Moment hierarchy for a compass–Γ-type model on the diamond-decorated honeycomb lattice, K = (−1, −1, −1), Γ = 0.5

Spins 1/2 with Pauli matrices σ = (X, Y, Z) sit on the infinite honeycomb lattice with every bond replaced by a bonded pair of sites, each joined to both its ends. Its 2D cell has eight sites (A1, A2, B1 to B6), and B4(1,0) is B4 shifted by (1,0) cells. Each cell's 15 bonds form three symmetry classes:
class 1, K₁ = −1: x-bonds A1–B1, A1–B3, A1–B6, A2–B2, A2–B4(1,0), A2–B5(0,1) (making three-arm stars)
class 2, K₂ = −1: y-bonds A1–B2, A1–B4, A1–B5, A2–B1(0,1), A2–B3(1,0), A2–B6 (making three-arm stars)
class 3, K₃ = −1: x-bonds B1–B5, B2–B6, B3–B4 (making dimers)
H = Σ K σᵞᵢσᵞⱼ + Γ Σ (σᵅᵢσᵝⱼ + σᵝᵢσᵅⱼ) counts each bond once, with Γ = 0.5. Here γ is the bond's own axis, and α and β are the other two. Bound the ground-state energy per site, e.

Bounds and proved ranges are rounded outwards (lower ends down, upper ends up). Gaps and percentages come from the printed numbers.

Let k₁, k₂, k₃ be the means of ⟨σᵞσᵞ⟩ over each class and g₁, g₂, g₃ those of ⟨σᵅσᵝ + σᵝσᵅ⟩ over each class. Then e = −0.75 k₁ − 0.75 k₂ − 0.375 k₃ + 0.375 g₁ + 0.375 g₂ + 0.1875 g₃. One bond is diagonal in Bell states, with levels 1, 1, −2, 0. Term by term, e ≥ −(15/8) × 2 = −3.7500.

Any state bounds e from above. These repeat a unit along the given cell vectors, perhaps with commuting or disjoint gates on top, so that interval arithmetic can evaluate them on the infinite lattice.
optimized unit | repeated by | e ≤
eight unentangled spins | (1,0) (0,1) | −1.3180
eight spins with 15 commuting gates exp(−iθSᶻSᶻ), one a bond, in local axes | (1,0) (0,1) | −1.6269
one 16-site cluster | (1,0) (1,−2) | −1.5965
one 16-site and one 8-site cluster joined by three 4-site and one 3-site gate | (1,0) (1,−3) | −1.6513

The matrix ⟨P†Q⟩ over any list of operators is positive semidefinite in every state. A ground state averaged over symmetries keeps its energy, so entries can be equated under translations and 12 point operations, and many vanish or coincide by spin symmetries and time reversal. Optimizing over the remaining entries, or moments, is a semidefinite program, whose dual certificate is verified in interval arithmetic. Lists are centred on A1 and B1, with 1 included, and reach is the sum of an operator's sites' distances from the centre, in bonds. For example, with A1, B1, B2, B3 as sites 0 to 3, the matrix's real part includes
P \ Q | X₀ | X₁ | X₃ | iZ₀Z₁ | iZ₀Z₃
X₀ | 1 | k₁ | k₁ | ⟨Y₀Z₁⟩ | ⟨Y₀Z₁⟩
X₁ | k₁ | 1 | ⟨X₁X₃⟩ | ⟨Z₀Y₁⟩ | 0
X₃ | k₁ | ⟨X₁X₃⟩ | 1 | 0 | ⟨Z₀Y₁⟩
iZ₀Z₁ | ⟨Y₀Z₁⟩ | ⟨Z₀Y₁⟩ | 0 | 1 | ⟨Z₁Z₃⟩
iZ₀Z₃ | ⟨Y₀Z₁⟩ | 0 | ⟨Z₀Y₁⟩ | ⟨Z₁Z₃⟩ | 1

rung | operators added (how many at each centre) | moments | e ≥ | relative gap to −1.6513 | seconds
1 | X, Y, Z to reach 1 (21+12); H's own bond strings to reach 1 (18+9) | 51 | −1.8724 | 13% | <0.1
2 | X, Y, Z to reach 2 (30+36); H's own bond strings to reach 2 (27+15) | 153 | −1.8550 | 12% | <0.1
3 | other Pauli strings on bonds to reach 1 (36+18) | 213 | −1.7451 | 5.7% | 0.2
4 | products of spins two steps apart to reach 2 (135+81) | 1356 | −1.7249 | 4.5% | 2
5 | X, Y, Z to reach 6 (183+204); other Pauli strings on bonds to reach 4 (90+102) | 4410 | −1.7028 | 3.1% | 32

Starting from rung 4's −1.7249, each group of operators is either dropped or extended by one shell, and the extensions' gains were used to choose rung 5:
operators | e ≥ if dropped | next reach (how many) | moments | e ≥ if extended
X, Y, Z | −1.7340 | 3 (66+48) | 1473 | −1.7179
H's own bond strings | −1.7349 | 3 (45+39) | 2049 | −1.7235
other Pauli strings on bonds | −1.7521 | 2 (54+30) | 1482 | −1.7187
products of spins two steps apart | −1.7451 | 3 (135+153) | 1770 | −1.7216
Dropping other Pauli strings on bonds costs most, 0.0272 or 37% of that rung's gap. Of the extensions that were run, that of X, Y, Z gains most, 0.007 or 9.5% of that rung's gap.

Rung 5 raises the −3.7500 found by hand to −1.7028, with a separate certificate that isn't printed. So −1.7028 ≤ e ≤ −1.6513, which is 0.3333 to 0.3848 below the unentangled state's −1.3180. Diagonalizing 16 sites with periods (1,0) (1,−2) gives an uncertified −1.6635. Minimizing and maximizing a mean under rung 4 and e ≤ −1.6513 bounds it too.
symmetry-averaged mean | rung 5, uncertified | best trial state | proved range
k₁ | 0.477 | 0.494 | 0.198 to 0.731
k₂ | 0.437 | 0.395 | 0.218 to 0.659
k₃ | 0.660 | 0.674 | not run
g₁ | −0.757 | −0.692 | not run
g₂ | −0.712 | −0.728 | not run
g₃ | −1.167 | −1.065 | −1.545 to −0.610

At other values of Γ, rung 4 and a state with commuting gates, its repeating unit and angles chosen afresh for each row, give these bounds, beside some of the rung's uncertified means:
Γ | e ≥ | e ≤ | relative gap | g₁ | g₂ | g₃
−0.1 | −1.2433 | −1.2170 | 2.2% | 0.22 | 0.23 | 0.47
0.1 | −1.2433 | −1.2170 | 2.2% | −0.22 | −0.23 | −0.47
0.3 | −1.4317 | −1.3678 | 4.7% | −0.60 | −0.62 | −1.02
0.7 | −2.0493 | −1.9242 | 6.5% | −0.83 | −0.73 | −1.29
0.9 | −2.3846 | −2.2345 | 6.7% | −0.86 | −0.74 | −1.32
1.3 | −3.0689 | −2.8703 | 6.9% | −0.87 | −0.76 | −1.34